The transverse-field Ising model on a tube of 3 stacked pentagons, at Γ = 1.5

With Pauli matrices on 15 sites, H = C − Γ Σ Xᵢ and C = Σ J ZᵢZⱼ over 25 bonds:
J = 1 on the path 1–2–…–5, the path 6–7–…–10, the path 11–12–…–15, 1–5, 1–6, 2–7, 3–8, 4–9, 5–10, 6–10, 6–11, 7–12, 8–13, 9–14, 10–15, 11–15
Bound the lowest energy E₀.

Bounds are rounded outwards (lower ones down, upper ones up), and the values g(b) are rounded down before they are summed. Errors come from the printed bounds.

C is least, −19, in 10 configurations, such as {1,3,7,9,10,11,13} down, which frustrates 4–5, 9–10, 14–15. So −19 − 15×1.5 = −41.5 ≤ E₀ ≤ −22.5, the energy with every X = 1. Give each site half of its bonds' energy, of size at most ½Σ|J|. Xᵢ anticommutes with that, so E₀ ≥ −10×√(1.5² + 1.5²) − 5×√(1.5² + 2²) ≥ −33.714.

No off-diagonal element is positive, so E₀ ≥ min Hψ/ψ over configurations, for any ψ > 0 (Barta). Take ψ = r^(C/2) with r = 0.764. If flipping site i raises C by 2bᵢ, then Hψ/ψ = Σ g(bᵢ) with g(b) = −b/2 − 1.5×0.764ᵇ, which is at least −2.512 at b = 4, −2.169 at 3, −1.876 at 2, −1.646 at 1, −1.5 at 0, −1.464 at −1, −1.57 at −2, −1.864 at −3, −2.403 at −4. The worst configuration at 7 of the 21 values of C:
C | configurations | down spins of the worst | Hψ/ψ
−19 | 10 | {1,3,7,9,10,11,13} | 3g(4) + 6g(3) + 2g(2) + 4g(1) ≥ −30.886
−17 | 40 | {1,3,5,7,9,11,13} | 3g(4) + 6g(3) + g(2) + 3g(1) + g(0) + g(−1) ≥ −30.328
−15 | 80 | {1,3,7,9,11,13} | 3g(4) + 6g(3) + g(2) + 2g(1) + 2g(−1) + g(−2) ≥ −30.216
−5 | 3080 | {2,4,5,6,8} | 2g(4) + 3g(3) + g(2) + 2g(1) + 2g(0) + 2g(−1) + 3g(−3) ≥ −28.219
1 | 5290 | {1,3,11,13} | 4g(3) + 2g(1) + 2g(0) + 4g(−1) + 3g(−4) ≥ −28.033
9 | 1010 | {2,6,11} | g(3) + g(2) + 2g(1) + g(0) + 3g(−1) + g(−2) + 4g(−3) + 2g(−4) ≥ −27.061
25 | 2 | {} | 10g(−3) + 5g(−4) ≥ −30.655
The other 14 values of C give at least −29.94, so Barta's bound is E₀ ≥ −30.886.

The eigenvector certifies −27.95586 ≤ E₀ ≤ −27.95585. It has mean X ≈ 0.70, and weight ≈ 0.11 on the 10 minima of C. Optimized Barta and Rayleigh bounds, with sizes counted after symmetry, and errors from that upper end relative to the 5.45585 that it gains below −22.5:
  log ψ ∝ C (1 parameter): −30.854 (53%) and −27.570 (7.1%)
  a weight per bond (3 parameters): −30.430 (45%) and −27.596 (6.6%)
  + ZᵢZⱼ at distance 2 (7 parameters): −28.611 (12%) and −27.897 (1.1%)
  + all ZᵢZⱼ (10 parameters): −28.371 (7.6%) and −27.923 (0.60%)
  + any function of each bᵢ (13 parameters): −28.284 (6.0%) and −27.940 (0.29%)
Minimizing ⟨H⟩ subject only to ⟨O†O⟩ ≥ 0 needs no enumeration. It gives −29.134 (22%; 32 moments) with O spanned by 1 and single Paulis, −29.134 (22%; 70 moments) with bond ZZ too and −28.469 (9.4%; 445 moments, 0.7 s) with all bond strings.

The two simple lower bounds at other fields, each retuned, with wC shared out among the sites and the rest bounded by C's minimum:
Γ | w | anticommutation ≥ | r | Barta ≥ | E₀ ≤
0.25 | 0.2 | −21.47 | 0.485 | −19.82 | −19.27
1 | 0.7 | −28.81 | 0.698 | −25.52 | −23.32
3 | 1 | −51.57 | 0.8586 | −50.02 | −47.26
10 | 1 | −152.11 | 0.9522 | −151.69 | −150.62